Certified correlations of the spin-½ Heisenberg chain with pendant triangles

Each cell n ∈ ℤ has spins aₙ, bₙ and cₙ of length ½ (ħ = 1), and

H = Σₙ [aₙ·aₙ₊₁ + 0.5 (aₙ·bₙ + aₙ·cₙ) + 2 bₙ·cₙ].

Bound the mean of O = aₙ·bₙ, averaged over n, in every ground state, and then other correlations.

Bounds, including those on probabilities, are rounded outwards (lower ones down, upper ones up). Widths and probabilities come from the printed bounds.

The spectrum of O runs from −0.75 to 0.25. A matrix-product state of bond dimension χ = 48 has energy at most U = −1.9431 per cell. A ground state of H is a trial state for H + tΣₙO, so if that operator's energy is at least L(t), then t⟨O⟩ ≥ L(t) − U.

For t = 2, that operator is the sum of the translates of

K = a₁·a₂ + 2.5 a₁·b₁ + 0.5 a₁·c₁ + 2 b₁·c₁.

For total spin 0, with a₁ + b₁ of length 0 or 1, the matrix is [[−15/8, 5√3/8], [5√3/8, −9/8]]. The sectors of K begin at −(6 + √21)/4 ≈ −2.646 for total spin 0, −2.072 for 1 and 1.5 for 2. So ⟨O⟩ ≥ (−2.646 + 1.9431)/2 ≥ −0.352.

Averaged over translations, any state's density matrix on the consecutive sites a₁, b₁, c₁, a₂, b₂, c₂, a₃, b₃, c₃, a₄, b₄ (written a₁…b₄) has equal marginals on its first and last eight spins. Minimizing the energy over all such matrices, at round values of t picked with hindsight from the optimization below, gives:

t | L(t) | ⟨O⟩
−2 | −2.192 | ≤ 0.125
−1 | −2.057 | ≤ 0.114
−0.5 | −2.016 | ≤ 0.146
0.5 | −2.019 | ≥ −0.152
1 | −2.081 | ≥ −0.138
2 | −2.380 | ≥ −0.219

With t optimized for each side, and shown rounded, the interval closes as follows. Each row rests on separate certificates, which are not printed. Widths are fractions of the operator's spectral range.

best cluster tried of each length, by L(0) | L(0) | best t (lower, upper) | ⟨O⟩ | width | time
a₁…a₂ | −2.25001 | 1.67, −5.06 | −0.346 to 0.223 | 57% | 0.03 s
a₁…b₂ | −2.25001 | 1.817, −4.4 | −0.299 to 0.205 | 50% | 0.04 s
a₁…c₂ | −2.25001 | 1.817, −4.4 | −0.299 to 0.205 | 50% | 0.05 s
a₁…a₃ | −2.00001 | 0.749, −1.09 | −0.144 to 0.120 | 26% | 0.07 s
a₁…b₃ | −2.00001 | 0.75, −1.116 | −0.142 to 0.117 | 26% | 0.1 s
a₁…c₃ | −2.00001 | 0.797, −1.13 | −0.134 to 0.114 | 25% | 0.2 s
a₁…a₄ | −2.00001 | 0.798, −1.13 | −0.134 to 0.114 | 25% | 0.4 s
a₁…b₄ | −2.00001 | 0.798, −1.128 | −0.134 to 0.113 | 25% | 2 s

Without any U, a₁…b₄ allows −0.75 to 0.25; with U = −0.765 (χ = 1), −0.699 to 0.25; with U = −1.74999 (χ = 2), −0.299 to 0.206; with U = −1.927 (χ = 4), −0.153 to 0.127.

The same method bounds other means. The last two columns, from the density matrix that gives L(0) and from the trial state, are uncertified.

operator | spectral range | proved on a₁…b₄ | width | at L(0) | trial state
aₙ·aₙ₊₁ | 1 | −0.501 to −0.443 | 5.8% | −0.500 | −0.443
aₙ·bₙ | 1 | −0.134 to 0.113 | 25% | 0.000 | 0.000
bₙ·cₙ | 1 | −0.75 to −0.717 | 3.3% | −0.750 | −0.750
aₙ·aₙ₊₂ | 1 | 0.136 to 0.25 | 11% | 0.250 | 0.182
aₙ·aₙ₊₃ | 1 | −0.538 to −0.067 | 47% | −0.500 | −0.151

These averages over n have consequences. The spins aₙ and aₙ₊₁ are entangled for at least some n, as −0.443 < −0.25, the limit for separable states, and form a singlet with mean probability 69.3 to 75.1%. The spins bₙ and cₙ are entangled for at least some n, as −0.717 < −0.25, and form a singlet with mean probability 96.7 to 100.0%. The sign of ⟨aₙ·bₙ⟩ stays open.